The least kinetic energy at given moments

(a) A state of a particle in three dimensions has ⟨1/r²⟩ = 25/254, ⟨1/r⟩ = 67/254, ⟨r⟩ = 615/127 and ⟨r²⟩ = 3612/127. Bound the least possible value T of ‖∇ψ‖² for such a state, with ‖ψ‖ = 1.
(b) As in (a), with ⟨1/r²⟩ = 17/37, ⟨1/r⟩ = 41/74, ⟨r⟩ = 87/37 and ⟨r²⟩ = 501/74.
(c) As in (a), with ⟨1/r²⟩ = 116/49, ⟨1/r⟩ = 59/49, ⟨r⟩ = 219/196 and ⟨r²⟩ = 87/56.

Bounds are rounded outwards (lower ones down, upper ones up). Gaps and percentages come from the rounded numbers as printed.

(a) Every real W(r) gives T ≥ ⟨div W − W²⟩, where div W = W′ + 2W/r. For W = ΣaᵢWᵢ that is a·b − a·Ma, with bᵢ = ⟨div Wᵢ⟩ and Mᵢⱼ = ⟨WᵢWⱼ⟩, and it is largest at Ma = b/2.

Take W₁ = 1:
  b₁ = ⟨2/r⟩ = 67/127
  M₁₁ = 1
The best field is W = 67/254, so T ≥ ((67/254)·(67/127))/2 = 4489/64516 > 0.06957.

Add W₂ = r:
  b₂ = 3
  M₁₂ = ⟨r⟩ = 615/127
  M₂₂ = ⟨r²⟩ = 3612/127
The best field is W = 1197r/26833 + 2563/53666, so T ≥ ((2563/53666)·(67/127) + (1197/26833)·3)/2 > 0.07951.

Add W₃ = 1/r:
  b₃ = ⟨1/r²⟩ = 25/254
  M₁₃ = ⟨1/r⟩ = 67/254
  M₂₃ = 1
  M₃₃ = ⟨1/r²⟩ = 25/254
The best field is W = 3168r/274645 + 200443/549290 − 163458/(274645r), so T ≥ ((200443/549290)·(67/127) + (3168/274645)·3 − (163458/274645)·(25/254))/2 > 0.08426.

The given moments are those of ψ = (1 + 3r)φ with φ = e^(−r/2), as follows from ⟨rⁿ⁺¹⟩/⟨rⁿ⟩ = n + 3 under φ². In those averages
  norm = ⟨9r² + 6r + 1⟩ = 108 + 18 + 1 = 127
  kinetic = ⟨9r²/4 − 15r/2 + 25/4⟩ = 27 − 45/2 + 25/4 = 43/4
so T ≤ (43/4)/127 = 43/508 < 0.08465.

So 0.08426 ≤ T ≤ 0.08465, a gap of 0.46% of the upper bound. The successive lower bounds 0.06957, 0.07951 and 0.08426 reach 82%, 93.9% and 99.54% of it.

(b) Take W₁ = 1:
  b₁ = ⟨2/r⟩ = 41/37
  M₁₁ = 1
The best field is W = 41/74, so T ≥ ((41/74)·(41/37))/2 = 1681/5476 > 0.30697.

Add W₂ = r:
  b₂ = 3
  M₁₂ = ⟨r⟩ = 87/37
  M₂₂ = ⟨r²⟩ = 501/74
The best field is W = 180r/1133 + 409/2266, so T ≥ ((409/2266)·(41/37) + (180/1133)·3)/2 > 0.33830.

Add W₃ = 1/r:
  b₃ = ⟨1/r²⟩ = 17/37
  M₁₃ = ⟨1/r⟩ = 41/74
  M₂₃ = 1
  M₃₃ = ⟨1/r²⟩ = 17/37
The best field is W = 2709r/39559 + 23671/39559 − 14661/(39559r), so T ≥ ((23671/39559)·(41/37) + (2709/39559)·3 − (14661/39559)·(17/37))/2 > 0.34911.

The given moments are those of ψ = (1 + 3r)φ with φ = e^(−r), as follows from ⟨rⁿ⁺¹⟩/⟨rⁿ⟩ = (n + 3)/2 under φ². In those averages
  norm = ⟨9r² + 6r + 1⟩ = 27 + 9 + 1 = 37
  kinetic = ⟨9r² − 12r + 4⟩ = 27 − 18 + 4 = 13
so T ≤ 13/37 < 0.35136.

So 0.34911 ≤ T ≤ 0.35136, a gap of 0.64% of the upper bound. The successive lower bounds 0.30697, 0.33830 and 0.34911 reach 87%, 96.3% and 99.36% of it.

(c) Take W₁ = 1:
  b₁ = ⟨2/r⟩ = 118/49
  M₁₁ = 1
The best field is W = 59/49, so T ≥ ((59/49)·(118/49))/2 = 3481/2401 > 1.4498.

Add W₂ = r:
  b₂ = 3
  M₁₂ = ⟨r⟩ = 219/196
  M₂₂ = ⟨r²⟩ = 87/56
The best field is W = 1980r/3907 + 2492/3907, so T ≥ ((2492/3907)·(118/49) + (1980/3907)·3)/2 = 41794/27349 > 1.5281.

Add W₃ = 1/r:
  b₃ = ⟨1/r²⟩ = 116/49
  M₁₃ = ⟨1/r⟩ = 59/49
  M₂₃ = 1
  M₃₃ = ⟨1/r²⟩ = 116/49
The best field is W = 47016r/151213 + 161042/151213 − 26163/(151213r), so T ≥ ((161042/151213)·(118/49) + (47016/151213)·3 − (26163/151213)·(116/49))/2 > 1.5439.

The given moments are those of ψ = (1 + 3r)φ with φ = e^(−2r), as follows from ⟨rⁿ⁺¹⟩/⟨rⁿ⟩ = (n + 3)/4 under φ². In those averages
  norm = ⟨9r² + 6r + 1⟩ = 27/4 + 9/2 + 1 = 49/4
  kinetic = ⟨36r² − 12r + 1⟩ = 27 − 9 + 1 = 19
so T ≤ 19/(49/4) = 76/49 < 1.5511.

So 1.5439 ≤ T ≤ 1.5511, a gap of 0.46% of the upper bound. The successive lower bounds 1.4498, 1.5281 and 1.5439 reach 93.5%, 98.5% and 99.54% of it.